Building a superpotential for a potential that changes its power, one function at a time

In the continuum in three dimensions, H = −∇² + V(r) (ħ = 1, mass ½), with V(r) = 30(1 + r²)^(1/4). Bound the lowest level E with ℓ = 3 and with ℓ = 6 by factorizing H. Errors are relative to the kinetic energy.

Bounds are rounded outwards (lower ones down, upper ones up). Errors come from the printed numbers, unless stated otherwise.

For ℓ = 3 and any φ(r), let A = d/dr − 4/r + φ. On reduced radial functions H = A†A + L, where L = V + φ′ + 8φ/r − φ², so E ≥ inf L (Barta), as A†A ≥ 0. If the solution of Au = 0 has a finite norm and energy, it gives the upper bound ⟨L⟩. Maximizing inf L is a convex problem. Of 27 candidate terms, each step adds the one that does best and can be rounded and proved in interval arithmetic, with near ties going to the shorter formula. A few of the others, picked by rank, are compared with it, using unrounded and uncertified optima. The tables give each step's bounds, L at a few radii, and the time to round and prove the lower bound. Errors are measured from the middle of the node count's interval.

1. Alone, r e^(−0.2r) leaves an error of 1.0%. Using r/√(4 + r²) instead would make it 2.7 times as large, and using r/(4 + r²) instead would make it 12 times as large. With φ = 2.3r e^(−0.2r), L = 30(1 + r²)^(1/4) + 20.7e^(−0.2r) − 0.46r e^(−0.2r) − 5.29r²e^(−0.4r) ≥ 48.562, tightest at r ≈ 1.7.
2. Adding r e^(−0.25r²) removes 81% of the error. That gain would be 98% as large with r/√(4 + r²), under 1% with 1/√r and under 1% with a constant. With φ = 2.39r e^(−0.2r) − 0.121r e^(−0.25r²), L = 30(1 + r²)^(1/4) + 21.51e^(−0.2r) − 0.478r e^(−0.2r) − 5.7121r²e^(−0.4r) − 1.089e^(−0.25r²) + 0.0605r²e^(−0.25r²) + 0.57838r²e^(−0.05r(4 + 5r)) − 0.014641r²e^(−0.5r²) ≥ 48.621, tightest at r ≈ 1.1 and 1.9.
3. Adding r e^(−0.04r²) removes 14% of the error. That gain would be 72% as large with r/(4 + r²), 9.2% with 1/(5 + r) and 2.1% with 1/r. With φ = 2.8r e^(−0.2r) − 0.19r e^(−0.25r²) − 0.287r e^(−0.04r²), φ′ = 0.56(5 − r)e^(−0.2r) + 0.095(r² − 2)e^(−0.25r²) + 0.01148(2r² − 25)e^(−0.04r²) and L ≥ 48.623, tightest at r ≈ 1.2 and 2.1.
4. Adding r/√(0.25 + r²) removes 94% of the error. That gain would be 82% as large with r e^(−0.5r). With φ = 4.4r e^(−0.2r) − 0.204r e^(−0.25r²) − 1.3627r e^(−0.04r²) − 0.30756r/√(0.25 + r²), φ′ = 0.88(5 − r)e^(−0.2r) + 0.102(r² − 2)e^(−0.25r²) + 0.054508(2r² − 25)e^(−0.04r²) − 0.61512/(1 + 4r²)^(3/2) and L ≥ 48.63424, tightest at r ≈ 0.57, 1.4 and 2.2.
5. Adding r e^(−r²) removes 55% of the error. That gain would be 88% as large with r e^(−0.5r). With φ = 4.448r e^(−0.2r) − 0.2097r e^(−0.25r²) − 1.403r e^(−0.04r²) − 0.29839r/√(0.25 + r²) − 0.0124r e^(−r²), φ′ = 0.8896(5 − r)e^(−0.2r) + 0.10485(r² − 2)e^(−0.25r²) + 0.05612(2r² − 25)e^(−0.04r²) − 0.59678/(1 + 4r²)^(3/2) + 0.0124(2r² − 1)e^(−r²) and L ≥ 48.63465, tightest at r ≈ 1.3 and 2.0.

A validated node count gives 48.634984 < E < 48.634985, with a kinetic energy near 7.32.
step | lower | error | upper | error | L(0.7) | L(1.2) | L(1.6) | L(2) | L(3) | time
1 | 48.562 | 1.0% | u ∉ L² | – | 48.902 | 48.630 | 48.564 | 48.612 | 49.612 | 40 ms
2 | 48.621 | 0.19% | u ∉ L² | – | 48.714 | 48.622 | 48.626 | 48.623 | 49.125 | 90 ms
3 | 48.623 | 0.16% | u ∉ L² | – | 48.788 | 48.623 | 48.631 | 48.625 | 48.912 | 0.1 s
4 | 48.63424 | 0.010% | u ∉ L² | – | 48.63606 | 48.63462 | 48.63470 | 48.63457 | 48.6573 | 0.3 s
5 | 48.63465 | 0.0046% | u ∉ L² | – | 48.63503 | 48.63470 | 48.63476 | 48.63466 | 48.6518 | 0.4 s

Refitting without one term multiplies the final unrounded error by 69 (r e^(−0.2r)), 46 (r e^(−0.25r²)), 29 (r e^(−0.04r²)), 15 (r/√(0.25 + r²)) and 2.2 (r e^(−r²)). At step 5 the dual optimum (uncertified), the lowest-energy distribution that these terms can't rule out, puts probabilities 0.0299, 0.5178, 0.4512 and 0.0011 at r ≈ 0.719, 1.29, 2.04 and 4.97. Its ⟨r⟩ ≈ 1.62 and ⟨V⟩ ≈ 41.3 compare with the true 1.62 and 41.3.

For ℓ = 6, L = V + φ′ + 14φ/r − φ².

1. Alone, r e^(−0.2r) leaves an error of 1.8%. Using r e^(−0.04r²) instead would make it 3.7 times as large, and using r/√(1 + r²) instead would make it 4.0 times as large. With φ = 2.14r e^(−0.2r), L = 30(1 + r²)^(1/4) + 32.1e^(−0.2r) − 0.428r e^(−0.2r) − 4.5796r²e^(−0.4r) ≥ 57.49, tightest at r ≈ 2.3.
2. Adding r/√(100 + r²) removes 80% of the error. That gain would be 98% as large with r e^(−0.1r). With φ = 1.6r e^(−0.2r) + 3.59r/√(100 + r²), L = 30(1 + r²)^(1/4) + 24e^(−0.2r) − 0.32r e^(−0.2r) + 53.85/√(100 + r²) − 2.56r²e^(−0.4r) − 11.488r²e^(−0.2r)/√(100 + r²) − 12.8881r²/(100 + r²) − 3.59r²/(100 + r²)^(3/2) ≥ 57.632, tightest at r ≈ 2.5. Here u = r⁷ exp(−3.59√(100 + r²) + 40e^(−0.2r) + 8r e^(−0.2r)).
3. Adding r e^(−0.04r²) removes 97% of the error. That gain would be 97% as large with r/√(25 + r²). With φ = 2r e^(−0.2r) + 4.49r/√(100 + r²) − 0.42021r e^(−0.04r²), φ′ = (2 − 0.4r)e^(−0.2r) + 449/(100 + r²)^(3/2) + 0.0168084(2r² − 25)e^(−0.04r²) and L ≥ 57.66656, tightest at r ≈ 2.0 and 2.7.

A validated node count gives 57.66746680 < E < 57.66746681, with a kinetic energy near 9.97.
step | lower | error | upper | error | L(1) | L(1.8) | L(2.3) | L(2.8) | L(4) | time
1 | 57.49 | 1.8% | u ∉ L² | – | 58.54 | 57.68 | 57.50 | 57.67 | 59.78 | 30 ms
2 | 57.632 | 0.36% | 57.66806 | 0.0059% | 57.639 | 57.683 | 57.643 | 57.647 | 58.363 | 80 ms
3 | 57.66656 | 0.0091% | 57.6674682 | 0.000014% | 57.7600 | 57.66682 | 57.66669 | 57.66660 | 57.6847 | 0.1 s

At step 3 the dual optimum (uncertified), the lowest-energy distribution that these terms can't rule out, puts probabilities 0.555 and 0.445 at r ≈ 1.91 and 2.86. Its ⟨r⟩ ≈ 2.33 and ⟨V⟩ ≈ 47.7 compare with the true 2.33 and 47.7.